Two-dimensional H₂⁺ at a bond length of 1.5, odd in z: finding a lower bound with a short, complete proof

An electron moves in the xz plane around two fixed nuclei on the z axis: A, of charge 1, at z = −0.75, and B, of charge 1, at z = 0.75. Its distances are a from A and b from B. E is the lowest level that is odd in z. In atomic units, without the constant Coulomb energy between A and B,
  H = −∇²/2 + V, with V = −1/a − 1/b.
A large variational calculation gives E ≈ −2.31016 (computed), and the continuum for this symmetry starts at 0. The task is to prove a lower bound without a basis set.

The configurations are |a − b| ≤ 1.5 ≤ a + b. Let c = (a² + b² − 2.25)/(2ab), the cosine of the angle between the directions to A and B. Also z = (a² − b²)/3. The lowest state is unique and has no nodes beyond those that its symmetry forces, so it is χ times a function of a and b that is symmetric in a and b, where χ = z. As ∇²χ = 0, ∇²(χf) = χΔf, where Δf = ∇²f + 2∇χ·∇f/χ. Then
  |∇a|² = 1, |∇b|² = 1, ∇a·∇b = c, Δa = 3/(2az) + 3/a, Δb = 3/b − 3/(2bz).

The local energy of φ = χ exp(−S) is
  W = Hφ/φ = V + ΔS/2 − |∇S|²/2.
For any state ψ of this form, integration by parts gives ⟨ψ|H − W|ψ⟩ = ∫|∇ψ − ψ∇φ/φ|²/2 ≥ 0, so E ≥ inf W (Barta's inequality). Here S must be finite inside the region. It may have cusps, but no kink across a line, which would add a delta function to W. To be checked by hand, the proof must be short, so allow at most 30 terms in the numerator of W minus a constant, as one fraction in a and b. Limits are for ε → 0⁺. Proved bounds are rounded outwards.

A beam search adds simple terms to S one at a time, within that limit, with constants sized from the variational calculation. At each step it keeps up to three forms of S, judged by their gap to the computed E and the length of the numerator, and in all it tries about 18. The steps below retrace the winning form, and show in hindsight that all but the last fall short of the final bound. Each new term is compared with others that are picked afterwards, from those that do clearly worse, or from the best few of those that are too long for the search.

Start with S = α(a + b), for which
  W = 3α/(4az) − 3α/(4bz) + (3α − 2)/(2a) + (3α − 2)/(2b) − α² − α²c.
A search over simple configurations finds a few that bound inf W from above.
  At a = 1.5 + ε, b = ε (at B), εW tends to C₁ = α/2 − 1, which must not be negative.
  At a = 1/ε + 1.4, b = 1/ε + 0.1 (far away, on the side of B), W tends to W₁ = −2α².
So inf W ≤ W₁ + 12C₁ = −2α² + 6α − 12 = −15/2 − (2α − 3)²/2. Whatever the coefficients, that is at most −7.5.

Some candidates for a term βf, with all the coefficients optimized (computed):
  f | terms in the numerator | best β | inf W
  a² + b² | 19 | no gain (meaning under about 1% of what is left to gain)
  ab/(a + b) | 22 | 1.0 | −3.2
  (a − b)⁴ | 34 | −0.045 | −4.5
  ln(a + b) | 15 | 0.95 | −3.9
  ab | 19 | no gain
  1/(a + b) | 26 | −1.3 | −4.4
Another candidate within the limit, ln(2 + a) + ln(2 + b), does better at this step. But the winning form has f = ab/(a + b), for which Δf = −3(3 − 2a² + 2ab − 2b²)/(2ab(a + b)), so that S = α(a + b) + βab/(a + b).
A search over simple configurations finds a few that bound inf W from above.
  At a = 1/ε + 0.75, b = 1/ε + 0.75 (far away, in the midplane), W tends to W₁ = −2α² − αβ − β²/8.
  At a = 1.4, b = 0.1 (between A and B, on the side of B), W is W₂ = −169β²/450 + 75α/14 + 33β/14 − 75/7.
So inf W ≤ W₁/2 + W₂/2 = −α² − αβ/2 − 901β²/3600 + 75α/28 + 33β/28 − 75/14, which is concave. Whatever the coefficients, that is at most −3.21.

Some candidates for a term γf, with all the coefficients optimized (computed):
  f | terms in the numerator | best γ | inf W
  ln(2 + a) + ln(2 + b) | 54 | 3.3 | −2.54
  (a − b)² | 35 | 0.16 | −2.87
  1/(a + b) | 26 | −0.65 | −2.64
  ln(a + b) | 25 | 0.46 | −2.54
The winning form has f = ln(a + b), for which Δf = −(9 − 8a² − 16ab − 8b²)/(4ab(a + b)²), so that S = α(a + b) + βab/(a + b) + γ ln(a + b).
The optimum has α ≈ 0.916, β ≈ 0.842 and γ ≈ 0.457. To leave room to round the coefficients, aim for E ≥ −2.56. No short proof of that is found, so settle for E ≥ −2.6. The best bound proved along the way is E ≥ −2.56, with S = 37(a + b)/40 + 33ab/(40(a + b)) + 9 ln(a + b)/20, but its proof is not short enough to check by hand.

Round the coefficients to fractions one at a time, optimizing the rest again. Repeat with larger denominators, and keep the shortest proof found. With S = 11(a + b)/12 + 5ab/(6(a + b)) + ln(a + b)/2,
  ∂S/∂a = 11/12 + 1/(2(a + b)) + 5b/(6(a + b)) − 5ab/(6(a + b)²) = (6a + 6b + 11a² + 22ab + 21b²)/(12(a + b)²)
  ∂S/∂b = 11/12 + 1/(2(a + b)) + 5a/(6(a + b)) − 5ab/(6(a + b)²) = (6a + 6b + 21a² + 22ab + 11b²)/(12(a + b)²)
  ΔS = −(9 + 63a + 63b − 8a² − 16ab − 8b² − 42a³ − 66a²b − 66ab² − 42b³)/(8ab(a + b)²)
Multiply W + 2.6 by D = 5760ab(a + b)⁴, which is positive, one part at a time:
  D(V + 2.6) = −5760a⁵ − 28800a⁴b − 57600a³b² − 57600a²b³ − 28800ab⁴ − 5760b⁵ + 14976a⁵b + 59904a⁴b² + 89856a³b³ + 59904a²b⁴ + 14976ab⁵
  DΔS/2 = −3240a² − 6480ab − 3240b² − 22680a³ − 68040a²b − 68040ab² − 22680b³ + 2880a⁴ + 11520a³b + 17280a²b² + 11520ab³ + 2880b⁴ + 15120a⁵ + 54000a⁴b + 86400a³b² + 86400a²b³ + 54000ab⁴ + 15120b⁵
  D|∇S|²/2 = 20ab(6a + 6b + 11a² + 22ab + 21b²)² + 5(6a + 6b + 11a² + 22ab + 21b²)(6a + 6b + 21a² + 22ab + 11b²)(−9 + 4a² + 4b²) + 20ab(6a + 6b + 21a² + 22ab + 11b²)²
    = −1620a² − 3240ab − 1620b² − 8640a³ − 20520a²b − 20520ab² − 8640b³ − 9675a⁴ − 28800a³b − 42750a²b² − 28800ab³ − 9675b⁴ + 3840a⁵ + 16800a⁴b + 31200a³b² + 31200a²b³ + 16800ab⁴ + 3840b⁵ + 4620a⁶ + 25320a⁵b + 53700a⁴b² + 66000a³b³ + 53700a²b⁴ + 25320ab⁵ + 4620b⁶
  N = D(W + 2.6) = −1620a² − 3240ab − 1620b² − 14040a³ − 47520a²b − 47520ab² − 14040b³ + 12555a⁴ + 40320a³b + 60030a²b² + 40320ab³ + 12555b⁴ + 5520a⁵ + 8400a⁴b − 2400a³b² − 2400a²b³ + 8400ab⁴ + 5520b⁵ − 4620a⁶ − 10344a⁵b + 6204a⁴b² + 23856a³b³ + 6204a²b⁴ − 10344ab⁵ − 4620b⁶
Using the symmetry, put a = 3/4 + 3v/4 + w/2 and b = 3/4 − 3v/4 + w/2, with 0 ≤ v ≤ 1 and w ≥ 0. Then
  16N = 55404 + 861921w − 117369v² + 1613115w² − 1054134v²w + 1114560w³ + 91125v⁴ − 1629234v²w² + 305640w⁴ + 91125v⁴w − 927504v²w³ + 25776w⁵ + 30375v⁴w² − 183384v²w⁴ + 1584w⁶
    Its terms come closest to cancelling near v² = 1, w = 0.38, so try simple squares, including some that are small there, and choose among them by linear programming:
    = 1296(1 + 14w)(3w − v²)² + 27864v²(2w − v²)² + 27(1 − v²)(25092w + 58188w² + 34352w³ + 789v⁴ + 6792w⁴) + 243(1 − v²)²(201 + 759w + 125w²) + 6561(1 − v²)³ + 23760w³ + 122256w⁴ + 25776w⁵ + 1584w⁶
In the final forms, every term is a product of squares and of factors that are nonnegative in the allowed ranges, so W ≥ −2.6 everywhere, and E ≥ −2.6.